The third gap of the optical superlattice 1.5 cos 4x + 1.5 cos 6x − cos 8x

An atom on the infinite line has H = −d²/dx² + V with V = 1.5 cos 4x + 1.5 cos 6x − cos 8x, of period π, in recoil units. Bound the gap between bands 3 and 4.

Bounds are rounded outwards (lower ones down, upper ones up). Percentages, and bounds on the gap for this V, come from the printed numbers.

V is even, so by Floquet theory gap n lies between the levels aₙ and bₙ that grow out of cos nx and sin nx. Here they are a₃ and b₃, of antiperiod π. Subdividing the period proves V ≥ v = −2.93, against −4 from the amplitudes alone.

a₃ is the second level among cos x, cos 3x, cos 5x, …, where
V cos x = 0.75 cos 3x + 1.5 cos 5x + 0.25 cos 7x − 0.5 cos 9x
V cos 3x = 0.75 cos x + 0.75 cos 3x − 0.5 cos 5x + 0.75 cos 7x + 0.75 cos 9x − 0.5 cos 11x
V cos 5x = 1.5 cos x − 0.5 cos 3x + 0.75 cos 9x + 0.75 cos 11x − 0.5 cos 13x
Twice the mean of f(H − E)g, for f and g up to cos 5x, is the matrix

  [1 − E, 0.75, 1.5]
  [0.75, 9.75 − E, −0.5]
  [1.5, −0.5, 25 − E]

At E = 9.805 its pivots in Gaussian elimination (exact in sign) are −8.81, 0.00888 and −0.145. As two are negative, min–max gives a₃ < 9.805. On the omitted waves H − E ≥ q² + v − E, where q ≥ 7 is the wave number. So the Schur complement is at least the matrix minus Σ uuᵀ/(q² + v − E), with u each wave's column of couplings. For the lower bound take E = 9.778:

omitted | u | denominator
cos 7x | (0.25, 0.75, 0) | 49 − 2.93 − 9.778 = 36.292
cos 9x | (−0.5, 0.75, 0.75) | 81 − 2.93 − 9.778 = 68.292
cos 11x | (0, −0.5, 0.75) | 121 − 2.93 − 9.778 = 108.292
cos 13x | (0, 0, −0.5) | 169 − 2.93 − 9.778 = 156.292

The entries that change are
(1, 1): −8.778 − 0.0625/36.292 − 0.25/68.292 ≈ −8.78338
(1, 2): 0.75 − 0.1875/36.292 + 0.375/68.292 ≈ 0.75032
(1, 3): 1.5 + 0.375/68.292 ≈ 1.50549
(2, 2): −0.028 − 0.5625/36.292 − 0.5625/68.292 − 0.25/108.292 ≈ −0.05404
(2, 3): −0.5 − 0.5625/68.292 + 0.375/108.292 ≈ −0.50477
(3, 3): 15.222 − 0.5625/68.292 − 0.5625/108.292 − 0.25/156.292 ≈ 15.20697

The pivots become −8.78, 0.0101 and 1.39. As only one is negative, a₃ ≥ 9.778.

b₃ is the second level among sin x, sin 3x, sin 5x, …, where
V sin x = −0.75 sin 3x + 1.25 sin 7x − 0.5 sin 9x
V sin 3x = −0.75 sin x − 0.75 sin 3x + 0.5 sin 5x + 0.75 sin 7x + 0.75 sin 9x − 0.5 sin 11x
V sin 5x = 0.5 sin 3x + 0.75 sin 9x + 0.75 sin 11x − 0.5 sin 13x
Up to sin 5x the matrix is

  [1 − E, −0.75, 0]
  [−0.75, 8.25 − E, 0.5]
  [0, 0.5, 25 − E]

At E = 8.312 its pivots are −7.31, 0.0149 and −0.0587. As two are negative, b₃ < 8.312. For the lower bound take E = 8.29:

omitted | u | denominator
sin 7x | (1.25, 0.75, 0) | 49 − 2.93 − 8.29 = 37.78
sin 9x | (−0.5, 0.75, 0.75) | 81 − 2.93 − 8.29 = 69.78
sin 11x | (0, −0.5, 0.75) | 121 − 2.93 − 8.29 = 109.78
sin 13x | (0, 0, −0.5) | 169 − 2.93 − 8.29 = 157.78

The entries that change are
(1, 1): −7.29 − 1.5625/37.78 − 0.25/69.78 ≈ −7.334941
(1, 2): −0.75 − 0.9375/37.78 + 0.375/69.78 ≈ −0.769441
(1, 3): 0 + 0.375/69.78 ≈ 0.005374
(2, 2): −0.04 − 0.5625/37.78 − 0.5625/69.78 − 0.25/109.78 ≈ −0.065227
(2, 3): 0.5 − 0.5625/69.78 + 0.375/109.78 ≈ 0.495355
(3, 3): 16.71 − 0.5625/69.78 − 0.5625/109.78 − 0.25/157.78 ≈ 16.695231

The pivots become −7.33, 0.0155 and 0.888. As only one is negative, b₃ ≥ 8.29.

So 1.466 ≤ a₃ − b₃ ≤ 1.515. With other numbers of waves in each sector:

waves | b₃ | a₃ | uncertainty/gap | time
2 | [8.287, 8.327] | [9.777, 9.814] | 5.2% | 2 ms
3 | [8.290, 8.312] | [9.778, 9.805] | 3.3% | 2 ms
4 | [8.291, 8.303] | [9.7799, 9.7899] | 1.5% | 2 ms
5 | [8.2917, 8.2944] | [9.7802, 9.7826] | 0.34% | 2 ms
6 | [8.29184094, 8.29184143] | [9.7803435, 9.7803516] | 0.00058% | 2 ms

The gap therefore lies in [1.48850207, 1.48851066]. Against a₃ ≈ 9.78034 (from a more precise calculation), the upper bound from three waves, 9.80492, is 0.02458 too high and the lower one, 9.77889, is 0.00145 too low. Using the smallest denominator throughout would leave it 0.01235 too low. Aronszajn's projection of V − v on the same waves leaves it 0.00120 too low.

Perturbatively, a₃ − b₃ is about twice the amplitude for scattering from wave number −3 to 3. Keeping only forward steps:
−3 → 3: 0.75
Twice that is about 1.50, which is 1.01 times the true value.

Changing one amplitude:

amplitude of cos 8x | a₃ − b₃
1 | [1.47, 1.48]
0 | [1.48, 1.49]
−0.5 | [1.48, 1.49]
−1 | [1.48, 1.49]
−2 | [1.49, 1.50]
−3 | [1.50, 1.51]